Spectral gap of a quantum graph with seven vertices and 14 wires

The wires are AG, CG, DG, FG of length 1; AB, AD, BC, CD, CF, DE, EG of length 2; AE, BD, BF of length 4. The Hamiltonian is −d²/dx², with ψ continuous and outgoing slopes that add up to zero at each vertex, so λ₁ = 0. Bound the gap λ₂. Then enclose the next levels.

Bounds are rounded outwards (lower ones down, upper ones up). Percentages and ratios come from the printed bounds.

No single cut disconnects the graph, so rearrangement compares it with a ring of the same length 30: λ₂ ≥ π²/225 ≥ 0.0438.

From above, take ψ linear on each wire, with A = 2, B = −6, C = −2, D = 2, E = 8, F = −3, G = 1.

wire | ℓ | ∫ψ′² | ∫ψ | ∫ψ²
AB | 2 | 32 | −4 | 56/3
AD | 2 | 0 | 4 | 8
AE | 4 | 9 | 20 | 112
AG | 1 | 1 | 3/2 | 7/3
BC | 2 | 8 | −8 | 104/3
BD | 4 | 16 | −8 | 112/3
BF | 4 | 9/4 | −18 | 84
CD | 2 | 8 | 0 | 8/3
CF | 2 | 1/2 | −5 | 38/3
CG | 1 | 9 | −1/2 | 1
DE | 2 | 18 | 10 | 56
DG | 1 | 1 | 3/2 | 7/3
EG | 2 | 49/2 | 9 | 146/3
FG | 1 | 16 | −1 | 7/3
all | 30 | 581/4 | 3/2 | 1268/3

With its mean removed, λ₂ ≤ (581/4)/(1268/3 − (3/2)²/30) = 17430/50711 ≤ 0.3438.

On all such functions, ∫ψ′² − 0.33∫ψ² has the diagonal (1.26, 0.18, 1.73, 1.54, 0.37, 0.98, 3.84) and the off-diagonals −1.055 for ℓ = 1, −0.61 for ℓ = 2 and −0.47 for ℓ = 4. Of its pivots 1.26, −0.115, 4.96, 3.94, 0.345, 0.479, 3.22, one is negative, so these functions' gap exceeds 0.33. The rest of a general ψ vanishes at the vertices, adds its energy without a cross term, and costs at least π²/16. By Cauchy–Schwarz, 1/λ₂ ≤ 1/0.33 + 16/π², so λ₂ ≥ 0.2149. Dividing the wires into equal elements, the same two arguments give:

length | nodes | lower | upper | width/upper | time
1 | 23 | 0.2576 | 0.2646 | 2.6% | 2 ms
1/2 | 53 | 0.2586 | 0.2604 | 0.69% | 5 ms
1/4 | 113 | 0.25888 | 0.25931 | 0.17% | 10 ms
1/8 | 233 | 0.25893 | 0.25905 | 0.046% | 30 ms

On a wire of length ℓ, a solution of energy k² is fixed by its end values, which allows an exact count. The number of levels below k² is Σ⌊kℓ/π⌋ plus the number of negative Gaussian pivots of the vertex matrix with diagonal Σ cot kℓ and off-diagonals −1/sin kℓ.

Here every kℓ is below π, so only the pivots count.

k | pivots, A to G | count
0.50887 | 2.53, −0.315, 8.03, 8.24, 0.625, 0.474, 0.020 | 1
0.50889 | 2.53, −0.315, 8.03, 8.24, 0.625, 0.472, −0.020 | 2

The count alone gives 0.258948 ≤ λ₂ ≤ 0.258970, and its lower bound is 5.9 times the first one.

The same count encloses the next levels, here beside Friedlander's lower bound (nπ/60)² and the levels ((n − 1)π/30)² of an interval, which are no bound in general.

n | Friedlander | interval | lower | upper
3 | 0.0246 | 0.0439 | 0.4325 | 0.4326
4 | 0.0438 | 0.0987 | 0.5089 | 0.5090
5 | 0.0685 | 0.175 | 0.6938 | 0.6939
6 | 0.0986 | 0.274 | 0.8898 | 0.8899
7 | 0.134 | 0.395 | 0.9765 | 0.9766
8 | 0.175 | 0.537 | 1.261 | 1.262
9 | 0.222 | 0.702 | 1.870 | 1.871
10 | 0.274 | 0.888 | 2.467 | 2.468
11 | 0.331 | 1.10 | 2.467 | 2.468
12 | 0.394 | 1.33 | 2.467 | 2.468